Forces and potentials from energy bounds for ¹A₁g and ³T₁u in two electrons on six charges 1/2 (regular octahedron, R = 3 bohr)

Two electrons move in the continuum around fixed point charges: X(1) and X(2) are the poles of a regular octahedron with every edge R, and X(3), X(4), X(5) and X(6) go round its equator, where R = 3. In atomic units Ĥ = h₁ + h₂ + 1/r₁₂, with h = −∇²/2 − (1/2)/r_X(1) − (1/2)/r_X(2) − (1/2)/r_X(3) − (1/2)/r_X(4) − (1/2)/r_X(5) − (1/2)/r_X(6). Energies omit the Coulomb energy among the centres, 12·(1/4)/3 + 3·(1/4)/4.243 ≈ 1.177. The point group is Oh, with X(1) at (0, 2.12, 0) and the others placed by symmetry. In each of the sectors ¹A₁g (totally symmetric) and ³T₁u (transforming like z), the levels are E₀ ≤ E₁ ≤ …, with each multiplet counted once. What does an enclosure of E₀ prove about the exact state?

Bounds are rounded outwards (lower ones and ρ down, upper ones up), and the factor 2λ + 2c − s is rounded up. Relative widths come from the printed numbers.

Certified lower bounds on the levels of h include −1.0615 (1a₁g), −0.7584 (1t₁u), −0.5061 (2a₁g), −0.3767 (2t₁u) and −0.2855 (3t₁u). Their sums bound the levels of Ĥ, as the repulsion is positive. Bazley's projection, 1/r₁₂ ≥ (Q r₁₂ Q)⁻¹ with Q spanned by the pairs of 35 orbitals, restores part of it:

sector | some low configurations without repulsion | Bazley's E₀ ≥ | Bazley's E₁ ≥
¹A₁g | (1a₁g)² −2.1230, 1a₁g 2a₁g −1.5676, (1t₁u)² −1.5168 | −1.7497 | −1.3279
³T₁u | 1a₁g 1t₁u −1.8199, 1a₁g 2t₁u −1.4382, 1a₁g 3t₁u −1.3470 | −1.5484 | −1.2735

A normalized ψ of K correlated Gaussians has λ = ⟨Ĥ⟩ and r = (Ĥ − λ)ψ. Even with half its kinetic energy, h is certified to stay above −1.23. So with T the electrons' kinetic energy and any s > 0, Ĥ + c ≥ (T + s)/2 for c = 2.46 + s/2. Given ρ ≤ E₁ and μ ≥ ⟨r|(Ĥ + c)⁻¹|r⟩, the weighted Temple inequality bounds λ − E₀ by ε = μ(ρ + c)/(ρ − λ). Where Bazley's bound on E₀ is closer, ε is the distance to that. The part χ of ψ orthogonal to the exact state lies above ρ and has ⟨χ|Ĥ − E₀|χ⟩ ≤ ε, so ‖χ‖² ≤ b = ε/(ρ − λ) and ⟨χ|T|χ⟩ ≤ τ = 2ε + (2λ + 2c − s)b. By hydrogen's inequality ⟨χ|1/r|χ⟩ ≤ ‖χ‖‖∇χ‖, its 1/r₁₂ is at most √(bτ), and its Σ1/r over both electrons twice that. For an operator A ≥ 0, √⟨A⟩ obeys the triangle inequality, so the exact mean lies between the two values (√⟨ψ|A|ψ⟩ ± √⟨χ|A|χ⟩)², once the larger is divided by 1 − b. Each step is rounded outwards, with μ covering the rounding of λ, and each ± has one more unit in its last digit for the rounding of the root before it. Each Σ1/r is averaged over equivalent centres.

¹A₁g has ρ = −1.328, s = 0.5 and c = 2.71. Some smaller bases give:

K | λ | μ | ε | b | τ | √(T in ψ) ± √τ | exact T
4 | −1.7409 | 0.00337 | 0.0088 | 0.0214 | 0.0485 | 0.653 ± 0.222 | [0.18, 0.79]
8 | −1.74199 | 0.000658 | 0.00220 | 0.00532 | 0.0121 | 0.654 ± 0.111 | [0.29, 0.59]
16 | −1.742210 | 8.06×10⁻⁵ | 0.000269 | 0.000650 | 0.00148 | 0.6539 ± 0.0386 | [0.37, 0.48]

At K = 32 (50 s), λ = −1.7422365 and μ = 7.92×10⁻⁶. Rounding up, ε = 0.0000265, b = 0.0000265/0.4142365 = 6.40×10⁻⁵, τ = 2·0.0000265 + 1.44·6.40×10⁻⁵ = 0.000146 and √(bτ) = 9.67×10⁻⁵.

A | mean in ψ | its root ± √(bound in χ) | exact mean | relative width
T | 0.42765 | 0.6539 ± 0.0122 | [0.411, 0.444] | 7.7%
1/r₁₂ | 0.331907 | 0.57611 ± 0.00985 | [0.320, 0.344] | 7.2%
Σ1/r_X(1) | 0.83393 | 0.9132 ± 0.0141 | [0.808, 0.860] | 6.2%

³T₁u has ρ = −1.274, s = 0.5 and c = 2.71. Some smaller bases give:

K | λ | μ | ε | b | τ | √(T in ψ) ± √τ | exact T
8 | −1.5432 | 0.00227 | 0.0052 | 0.0194 | 0.0461 | 0.743 ± 0.216 | [0.27, 0.94]
16 | −1.54411 | 0.000429 | 0.00229 | 0.00848 | 0.0202 | 0.743 ± 0.144 | [0.35, 0.80]
32 | −1.544266 | 6.61×10⁻⁵ | 0.000352 | 0.00131 | 0.00312 | 0.7434 ± 0.0560 | [0.47, 0.64]

At K = 64 (68 s), λ = −1.5442892 and μ = 6.88×10⁻⁶. Rounding up, ε = 0.0000366, b = 0.0000366/0.2702892 = 0.000136, τ = 2·0.0000366 + 1.84·0.000136 = 0.000324 and √(bτ) = 0.000210.

A | mean in ψ | its root ± √(bound in χ) | exact mean | relative width
T | 0.55271 | 0.7434 ± 0.0181 | [0.526, 0.580] | 9.8%
1/r₁₂ | 0.25819 | 0.5081 ± 0.0146 | [0.243, 0.274] | 12%
Σ1/r_X(1) | 0.78506 | 0.8860 ± 0.0206 | [0.748, 0.823] | 9.6%

The total energy E is E₀ ∈ [λ − ε, λ] plus the centres' own [1.1767, 1.1768]. The virial theorem gives the force on a uniform stretch, −R dE/dR = E + ⟨T⟩:

state | E | E + ⟨T⟩ | dE/dR | the frame tends to
¹A₁g | [−0.5656, −0.5654] | [−0.1546, −0.1214] | [0.040, 0.052] | shrink
³T₁u | [−0.3677, −0.3674] | [0.1583, 0.2126] | [−0.071, −0.052] | expand

The exact means are ordered (with overlapping ones in braces) as follows.
T: ¹A₁g < ³T₁u
1/r₁₂: ³T₁u < ¹A₁g
Σ1/r_X(1): {³T₁u, ¹A₁g}